Inner projections for Hooke's atom

Two electrons in ℝ³ have H = ½(p₁² + p₂² + r₁² + r₂²) + V in oscillator units, with V = 1/r at distance r. In atomic units that is ω = 1. E is the third level with relative angular momentum 0 (a singlet) and an unexcited centre of mass.

Bounds are rounded outwards (lower ones down, upper ones up). Gaps come from the printed numbers.

Write the state as f(r) times the free exp(−r²/4). On f, H = 3 + K + V, and means ⟨…⟩ have the weight r² exp(−r²/2). Here Krᵏ = k rᵏ − k(k + 1) rᵏ⁻², so Kr = −2/r + r, Kr² = −6 + 2r², Kr³ = −12r + 3r³ and Kr⁴ = −20r² + 4r⁴. Its levels are 0, 2, 4, 6, 8, … ⟨Krᵏ⟩ = 0 and ⟨r⟩ = μ = 2√(2/π) ≈ 1.595769 give ⟨r⁻¹⟩ = (1/2)μ, ⟨r²⟩ = 3, ⟨r³⟩ = 4μ, ⟨r⁴⟩ = 15, ⟨r⁵⟩ = 24μ, ⟨r⁶⟩ = 105, ⟨r⁷⟩ = 192μ, ⟨r⁸⟩ = 945 and ⟨r⁹⟩ = 1920μ.

Schwarz's inequality gives V ≥ |g⟩⟨g|/⟨g²/V⟩ for any g. Choosing g = (K − ε)f makes this weaker repulsion solvable: it lifts as many of K's levels above ε as the quadratic form G = ⟨fg⟩ + ⟨g²/V⟩ has negative directions. Try f = 1 − (2/3)r² + (1/15)r⁴, with Kf = 4 − (8/3)r² + (4/15)r⁴ and 1/V = r:
⟨f²⟩ = ⟨1 − (4/3)r² + (26/45)r⁴ − (4/45)r⁶ + (1/225)r⁸⟩ = 1 − 4 + 26/3 − 28/3 + 21/5 = 8/15
⟨rf²⟩ = ⟨r − (4/3)r³ + (26/45)r⁵ − (4/45)r⁷ + (1/225)r⁹⟩ = μ − (16/3)μ + (208/15)μ − (256/15)μ + (128/15)μ = μ.
So G ≈ 1.5958(ε − 4)² − 0.53333(ε − 4), negative from 4.000 to 4.334. Hence E − 3 ≥ 4.334.

At ε = 4.566, one of three levels must be lifted:
f = 1 + 0.2382r − 0.2625r² − 0.4707r³ + 0.1644r⁴
g = −0.4764/r − 2.991 + 4.7989788r − 2.614425r² + 0.7371162r³ − 0.0930504r⁴
⟨fg⟩ ≈ −0.51850
⟨g²/V⟩ ≈ 0.51783.
G ≈ −0.00067 < 0, so E − 3 ≥ 4.566. Bazley's projection on 3, 4, 8, 16 and 32 of K's eigenfunctions gives 4.412, 4.483, 4.540, 4.559 and 4.5672.

Building f from the first n of 1, r, r², …, with Rayleigh–Ritz in the same, encloses E − 3. Gaps are relative to V's shift of this level, about 0.574.
n | lower | upper | gap | time
6 | 4.573942 | 4.573965 | 0.0040% | 20 ms
8 | 4.5739636617 | 4.5739636713 | 1.7×10⁻⁶% | 30 ms
So 7.5739636617 ≤ E ≤ 7.5739636713.